Moment hierarchy for the spin-1/2 XXZ model in a field on the bilayer J₁–J₂ square lattice, J = (1, 1, 1), Δ = 3, h = 12

Spins 1/2 with Pauli matrices X, Y, Z sit on the infinite bilayer J₁–J₂ square lattice. Its 2D cell has two sites (A1, A2), and A1(1,0) is A1 shifted by (1,0) cells. Each cell's nine bonds form three symmetry classes:
class 1, J₁ = 1: A1–A1(1,0), A1–A1(0,1), A2–A2(1,0), A2–A2(0,1) (in a layer, making separate nets)
class 2, J₂ = 1: A1–A1(1,1), A1–A1(1,−1), A2–A2(1,1), A2–A2(1,−1) (in a layer, making separate nets)
class 3, J₃ = 1: A1–A2 (rungs, making dimers)
H = Σ J (XᵢXⱼ + YᵢYⱼ + Δ ZᵢZⱼ) − h Σ Zᵢ counts each bond once, with Δ = 3 and h = 12. Bound the ground-state energy per site, e.

Bounds and proved ranges are rounded outwards (lower ends down, upper ends up). Gaps and percentages come from the printed numbers.

Let t₁, t₂, t₃ be the means of ⟨XX + YY⟩ over each class, z₁, z₂, z₃ those of ⟨ZZ⟩ over each class and m that of ⟨Z⟩ over the sites. Then e = 2t₁ + 2t₂ + 0.5 t₃ + 6z₁ + 6z₂ + 1.5 z₃ − 12m. Averaged over spin rotations about z, a bond has ⟨XX⟩ = ⟨YY⟩ = t/2. Let each bond take the field (4/3)|J| from each end. One bond splits into blocks with ZZ = −1 and 1, with levels −5, −1, 1/3, 17/3. Term by term, e ≥ −(9/2) × 5 = −22.5000.

Any state bounds e from above. These repeat a unit along the given cell vectors, perhaps with commuting or disjoint gates on top, so that interval arithmetic can evaluate them on the infinite lattice.
optimized unit | repeated by | e ≤
four unentangled spins | (1,0) (0,2) | −7.5 + 10⁻⁶
four spins with 18 commuting gates exp(−iθSᶻSᶻ), one a bond, in local axes | (1,0) (0,2) | −7.7613
one 16-site cluster | (3,−2) (1,2) | −7.6583
one 16-site cluster joined by four 4-site gates | (3,−2) (1,2) | −7.7168

The matrix ⟨P†Q⟩ over any list of operators is positive semidefinite in every state. A ground state averaged over symmetries keeps its energy, so entries can be equated under translations and 16 point operations, and many vanish or coincide by spin symmetries and time reversal. Optimizing over the remaining entries, or moments, is a semidefinite program, whose dual certificate is verified in interval arithmetic. The list is centred on A1, with 1 included, and reach is the sum of an operator's sites' distances from the centre, in bonds. For example, with A1, A1(1,0), A1(1,1), A2 as sites 0 to 3, the matrix's real part includes
P \ Q | X₀ | X₁ | X₂ | iZ₀Y₂ | iZ₀Y₃
X₀ | 1 | (1/2)t₁ | (1/2)t₂ | (1/2)t₂ | (1/2)t₃
X₁ | (1/2)t₁ | 1 | (1/2)t₁ | 0 | 0
X₂ | (1/2)t₂ | (1/2)t₁ | 1 | −z₂ | 0
iZ₀Y₂ | (1/2)t₂ | 0 | −z₂ | 1 | ⟨Y₂Y₃⟩
iZ₀Y₃ | (1/2)t₃ | 0 | 0 | ⟨Y₂Y₃⟩ | 1

rung | operators added (how many) | moments | e ≥ | relative gap to −7.7613 | seconds
1 | X, Y, Z to reach 1 (30); H's own bond strings to reach 1 (27) | 35 | −9.1958 | 18% | <0.1
2 | X, Y, Z to reach 3 (222); H's own bond strings to reach 2 (63) | 303 | −9.1421 | 18% | 0.5
3 | other Pauli strings on bonds to reach 2 (126) | 481 | −8.4468 | 8.8% | 2
4 | H's own bond strings to reach 4 (303); other Pauli strings on bonds to reach 3 (414) | 1696 | −8.1932 | 5.6% | 20

Starting from rung 3's −8.4468, each group of operators is either dropped or extended by one shell, and the extensions' gains were used to choose rung 4:
operators | e ≥ if dropped | next reach (how many) | moments | e ≥ if extended
X, Y, Z | −9.6909 | 4 (390) | 707 | −8.4228
H's own bond strings | −8.5322 | 3 (207) | 945 | −8.4103
other Pauli strings on bonds | −9.1421 | 3 (414) | 1013 | −8.2090
products of spins two steps apart | absent | 2 (432) | 2007 | −8.2174
Dropping X, Y, Z costs most, 1.2441 or 181% of that rung's gap. Of the extensions that were run, that of other Pauli strings on bonds gains most, 0.2378 or 35% of that rung's gap.

Rung 4 raises the −22.5000 found by hand to −8.1932, with a separate certificate that isn't printed. So −8.1932 ≤ e ≤ −7.7613, which is 0.2613 to 0.6932 below the unentangled state's −7.5. Minimizing and maximizing a mean under rung 3 and e ≤ −7.7613 bounds it too.
symmetry-averaged mean | rung 4, uncertified | best trial state | proved range
t₁ | −0.170 | −0.057 | −0.513 to 0.172
t₂ | −0.345 | −0.148 | −0.823 to 0.192
t₃ | −0.405 | −0.160 | not run
z₁ | −0.065 | −0.002 | not run
z₂ | −0.599 | −0.967 | not run
z₃ | −0.622 | −0.968 | not run
m | 0.171 | 0.000 | −0.006 to 0.391
XX on A1–A2(1,0) (2 steps) | 0.011 | not run | −0.233 to 0.263
XX on A1–A2(1,1) (2 steps) | 0.094 | not run | −0.387 to 0.463
XX on A1–A2(2,0) (3 steps) | −0.080 | not run | −0.486 to 0.449
XX on A1–A2(2,1) (3 steps) | −0.011 | not run | not run
XX on A1–A2(3,0) (4 steps) | −0.016 | not run | not run

At other values of h, rung 3 and a state with commuting gates, its repeating unit and angles chosen afresh for each row, give these bounds, beside some of the rung's uncertified means:
h | e ≥ | e ≤ | relative gap | m | XX on A1–A2(1,0)
6 | −7.9159 | −7.7613 | 2.0% | 0.03 | 0.02
8 | −8.0069 | −7.7613 | 3.2% | 0.06 | 0.02
10 | −8.1714 | −7.7613 | 5.3% | 0.11 | 0.02
14 | −8.8604 | −7.8784 | 12% | 0.24 | 0.02
16 | −9.4159 | −8.5382 | 10% | 0.31 | 0.03
20 | −10.9222 | −10.2895 | 6.1% | 0.43 | 0.03